A waveguide of width 3 with one bulge

x | 0 | 2 | 6 | 8 | 14 | 17 | 21 | 25
ceiling | 3 | 2 | 3 | 4 | 4 | 3 | 2 | 3
floor | 0 | 1 | 0 | −1 | −1 | 0 | 1 | 0

Two hard walls run straight between these heights, and level beyond them. Bound the eigenvalues λₙ of −∇² below the continuum.

Bounds are rounded outwards (lower ones down, upper ones up), and all levels with the potential V are rounded down. Gaps and percentages come from the printed numbers.

The continuum's edge is π²/9 = 1.096623. A cross-section of width w costs at least V = π²/w², so the lowest level of −f″ + Vf is a lower bound. Trial states f(x) times the local transverse ground state instead see W = V + (π²(a² + ab + b²)/3 + (a − b)²/4)/w², where a and b are the floor's and ceiling's slopes. So every level of −f″ + Wf is an upper bound (Born–Huang).

x | w | a, b | Ww²
0 to 2 | 3 to 1 | 1/2, −1/2 | 13π²/12 + 1/4 = 10.94
2 to 6 | 1 to 3 | −1/4, 1/4 | 49π²/48 + 1/16 = 10.14
6 to 8 | 3 to 5 | −1/2, 1/2 | 13π²/12 + 1/4 = 10.94
8 to 14 | 5 | 0, 0 | π² = 9.870
14 to 17 | 5 to 3 | 1/3, −1/3 | 28π²/27 + 1/9 = 10.35
17 to 21 | 3 to 1 | 1/4, −1/4 | 49π²/48 + 1/16 = 10.14
21 to 25 | 1 to 3 | −1/4, 1/4 | 49π²/48 + 1/16 = 10.14

At the energy edge − κ², the solution that decays on the left starts with f′/f = κ. By Sturm, a level lies lower exactly if f has a node or ends with f′/f < −κ. In unit steps, integrate with each step's least V at κ = 0.8, and with its largest W at κ = 0.77. The integration carries unrounded values.

to x | w there | least V | f′/f | largest W | f′/f
1 | 2 | 1.097 | 0.800 | 2.736 | 1.447
2 | 1 | 2.467 | 1.372 | 10.942 | 3.227
3 | 3/2 | 4.386 | 1.969 | 10.138 | 3.104
4 | 2 | 2.467 | 1.445 | 4.506 | 2.016
5 | 5/2 | 1.579 | 1.099 | 2.534 | 1.454
6 | 3 | 1.097 | 0.853 | 1.622 | 1.099
7 | 4 | 0.617 | 0.555 | 1.216 | 0.886
8 | 5 | 0.395 | 0.314 | 0.684 | 0.575
9 | 5 | 0.395 | 0.190 | 0.395 | 0.289
10 | 5 | 0.395 | 0.106 | 0.395 | 0.136
11 | 5 | 0.395 | 0.039 | 0.395 | 0.020
12 | 5 | 0.395 | −0.023 | 0.395 | −0.092
13 | 5 | 0.395 | −0.089 | 0.395 | −0.226
14 | 5 | 0.395 | −0.167 | 0.395 | −0.443
15 | 13/3 | 0.395 | −0.277 | 0.551 | −0.704
16 | 11/3 | 0.526 | −0.288 | 0.770 | −1.301
17 | 3 | 0.734 | −0.045 | 1.150 | node
18 | 5/2 | 1.097 | 0.505 | 1.622 | –
19 | 2 | 1.579 | 0.973 | 2.534 | –
20 | 3/2 | 2.467 | 1.387 | 4.506 | –
21 | 1 | 4.386 | 1.969 | 10.138 | –
22 | 3/2 | 4.386 | 1.982 | 10.138 | –
23 | 2 | 2.467 | 1.446 | 4.506 | –
24 | 5/2 | 1.579 | 1.099 | 2.534 | –
25 | 3 | 1.097 | 0.853 | 1.622 | –

The first ends above −0.8 with no node, so no level is below 0.4566. The second has a node, so λ₁ ≤ 0.5038. These and finer steps give these levels, where with V only the first is a bound:

step | levels with V | with W
1 | 0.4654, 0.6669, 0.9663 | 0.5014, 0.7934
1/4 | 0.4752, 0.7007, 1.0260 | 0.4881, 0.7453
1/32 | 0.4784, 0.7119, 1.0457 | 0.4847, 0.7332, 1.0805

Cutting off a lead 1.5 widths down with a Robin wall of coefficient κ leaves a tail that costs at least its threshold minus κ². So λₙ is at least the smaller of that and the cut region's n-th level, which finite elements bound by Lehmann–Goerisch. The same functions, with tails that decay at the rate κ, give upper bounds. Binding is the edge minus the upper bound.

n | κ | lower | upper | binding/edge | gap/binding
1 | 0.7829 | 0.483458 | 0.483459 | 55.9% | 0.00016%
2 | 0.6061 | 0.729099 | 0.729100 | 33.5% | 0.00027%
3 | 0.153 | 1.07317 | 1.07318 | 2.14% | 0.043%

Neumann cuts at x = 0 and 25 leave level 4 at or above 1.451, so exactly three levels lie below the edge. Of the binding energies of the first three, in steps of 1/32, V gives 101%, 105% and 217%, and W gives 100%, 99% and 69%.